Free energy of the three-state Potts antiferromagnet in a field on the honeycomb lattice

The infinite honeycomb lattice has sites A and B in each cell (x,y). The bonds are A–B, A–B(−1,0), A–B(0,−1) and their translates, where a bare letter means cell 0. Each site has a colour a, b or c. δᵢⱼ is 1 for equal colours, uᵢ is 1 for colour a, and both are otherwise 0. The Boltzmann weight has a factor (1/6)^δᵢⱼ for each bond and (1/2)^uᵢ for each site. Z sums these weights on a box of N sites with free boundaries. Bound p = lim (ln Z)/N, which is −βf per site.

Bounds are rounded outwards (lower ones down, upper ones up). Gaps and percentages come from the printed numbers.

Give the states a, b, c independent probabilities (14/83, 1/83, 68/83) on A; (14/83, 68/83, 1/83) on B. By Gibbs–Bogoliubov, p is at least any state's entropy plus its mean log weight, here 0.5168 + (6/83) ln(1/6) + (14/83) ln(1/2), so p ≥ 0.2703.

Order the sites by y, then x, then letter, and write the weight as a product of one factor W per site, which depends on that site and on a few earlier ones, its shield. Summing over the last site turns its W into a number R(shield), and so on backwards, so each site multiplies Z by between min R and max R. Moving a positive factor from some sites in one W to their translates in another leaves p unchanged, and can make R more even. Each site is numbered 0, and its shield 1, 2, … is the first k of its list, but always includes those before the semicolon, with which it interacts.
A: B(−1,0), B(0,−1); B(1,−1), B(2,−1), B(3,−1), B(−2,0), B(4,−1)
B: A; B(1,−1), B(−1,0), B(2,−1), B(3,−1), B(−2,0), B(4,−1)
Shield states are listed up to exchanging b and c.

With nothing moved, only the sites that interact with site 0 matter.
A: W = (1/6)^(δ₀₁ + δ₀₂) · (1/2)^u₀, so R(aa) = 1/72 + 2 = 145/72, R(ab) = R(ba) = 1/12 + 1/6 + 1 = 5/4, R(bb) = 1/2 + 1/36 + 1 = 55/36, R(bc) = 1/2 + 2×1/6 = 5/6.
B: W = (1/6)^δ₀₁ · (1/2)^u₀, so R(a) = 1/12 + 2 = 25/12, R(b) = 1/2 + 1/6 + 1 = 5/3.
Hence 5/6 × 5/3 ≤ e^(2p) ≤ 145/72 × 25/12, and 0.164 ≤ p ≤ 0.718.

At k = 1, move factors from 2 of A to 0 of B and 1 of B to 0 of A.
A: W = (1/6)^(δ₀₁ + δ₀₂) · (1/2)^u₀ · (4/5)^u₂ · (6/5)^u₀, so R(aa) = 1/75 + 2×4/5 = 121/75, R(ab) = 1/10 + 1/6 + 1 = 19/15, R(ba) = 2/25 + 2/15 + 4/5 = 76/75, R(bb) = 3/5 + 1/36 + 1 = 293/180, R(bc) = 3/5 + 2×1/6 = 14/15.
B: W = (1/6)^δ₀₁ · (1/2)^u₀ · (5/4)^u₀ · (5/6)^u₁, so R(a) = 25/288 + 2×5/6 = 505/288, R(b) = 5/8 + 1/6 + 1 = 43/24.
Hence 14/15 × 505/288 ≤ e^(2p) ≤ 293/180 × 43/24, and 0.246 ≤ p ≤ 0.536.

At k = 2, move factors from 1,2 of A to 0,2 of B; 1 of A to 0 of B; 2 of A to 0 of B and 1 of B to 0 of A.
A: W = (1/6)^(δ₀₁ + δ₀₂) · (1/2)^u₀ · (2/3)^δ₁₂ · (5/6)^(u₁ + u₂) · (11/10)^u₀, so R(aa) = 0.00707 + 2×0.46296 ≈ 0.9330, R(ab) = R(ba) = 0.0764 + 0.1389 + 0.8333 ≈ 1.049, R(bb) = 0.3667 + 0.0185 + 0.6667 ≈ 1.052, R(bc) = 0.55000 + 2×0.16667 ≈ 0.8833.
B: W = (1/6)^δ₀₁ · (1/2)^u₀ · (3/2)^δ₀₂ · (6/5)^(2u₀) · (10/11)^u₁, so R(aa) = 9/55 + 2×10/11 = 109/55, R(ab) = 6/55 + 15/11 + 10/11 = 131/55, R(ba) = 27/25 + 1/6 + 1 = 337/150, R(bb) = 18/25 + 1/4 + 1 = 197/100, R(bc) = 18/25 + 1/6 + 3/2 = 179/75.
Hence, rounding outwards, 0.8833 × 197/100 ≤ e^(2p) ≤ 1.052 × 179/75, and 0.276 ≤ p ≤ 0.461.

Next, arbitrary moved factors are optimized for each side separately, the lower one by a local search. The upper bound is then the Markov entropy decomposition, which replaces the entropy per site by that of a site given its shield. Gaps are relative to Δ = p + 0.0283, the gain over uniformly random states, which is 0.432 at the midpoint of the best bounds.
k | shield states | p ≥ | p ≤ | gap/Δ | time
1 | 7 | 0.349 | 0.532 | 42% | 0.2 s
2 | 10 | 0.367 | 0.434 | 16% | 0.2 s
3 | 28 | 0.384 | 0.427 | 10% | 0.2 s
4 | 82 | 0.397 | 0.411 | 3.2% | 0.3 s
5 | 244 | 0.3995 | 0.4089 | 2.2% | 0.6 s
6 | 730 | 0.4021 | 0.4059 | 0.88% | 4 s
7 | 2,188 | 0.4028 | 0.4053 | 0.58% | 50 s

Adding B(2,−1) for A and B(2,−1) for B at k = 4 divides the gap by 3.1, while adding B(3,−1) for A and B(3,−1) for B at k = 5 removes 33% of it. The Bethe approximation, 0.3987, lies 0.95% of Δ below the best lower bound. At k = 5, the upper bound is 0.718 with nothing moved, 0.5311 with one-site factors, 0.4159 with pairs, 0.4090 with triples and 0.4089 with four-site factors, as with all factors.

The local distribution that attains the k = 7 upper bound has, uncertified, ⟨δᵢⱼ⟩ = 0.072 and ⟨uᵢ⟩ = 0.268, against 0.048 and 0.169 in the product state. With the weight (1/2)^(uᵢ) changed to w^(uᵢ), w = 5/12 gives p ≤ 0.3581 and w = 3/5 gives p ≤ 0.4559. As p is convex in ln w, with slope ⟨uᵢ⟩, chords to p ≥ 0.4028 prove 0.245 ≤ ⟨uᵢ⟩ ≤ 0.292, averaged over sites.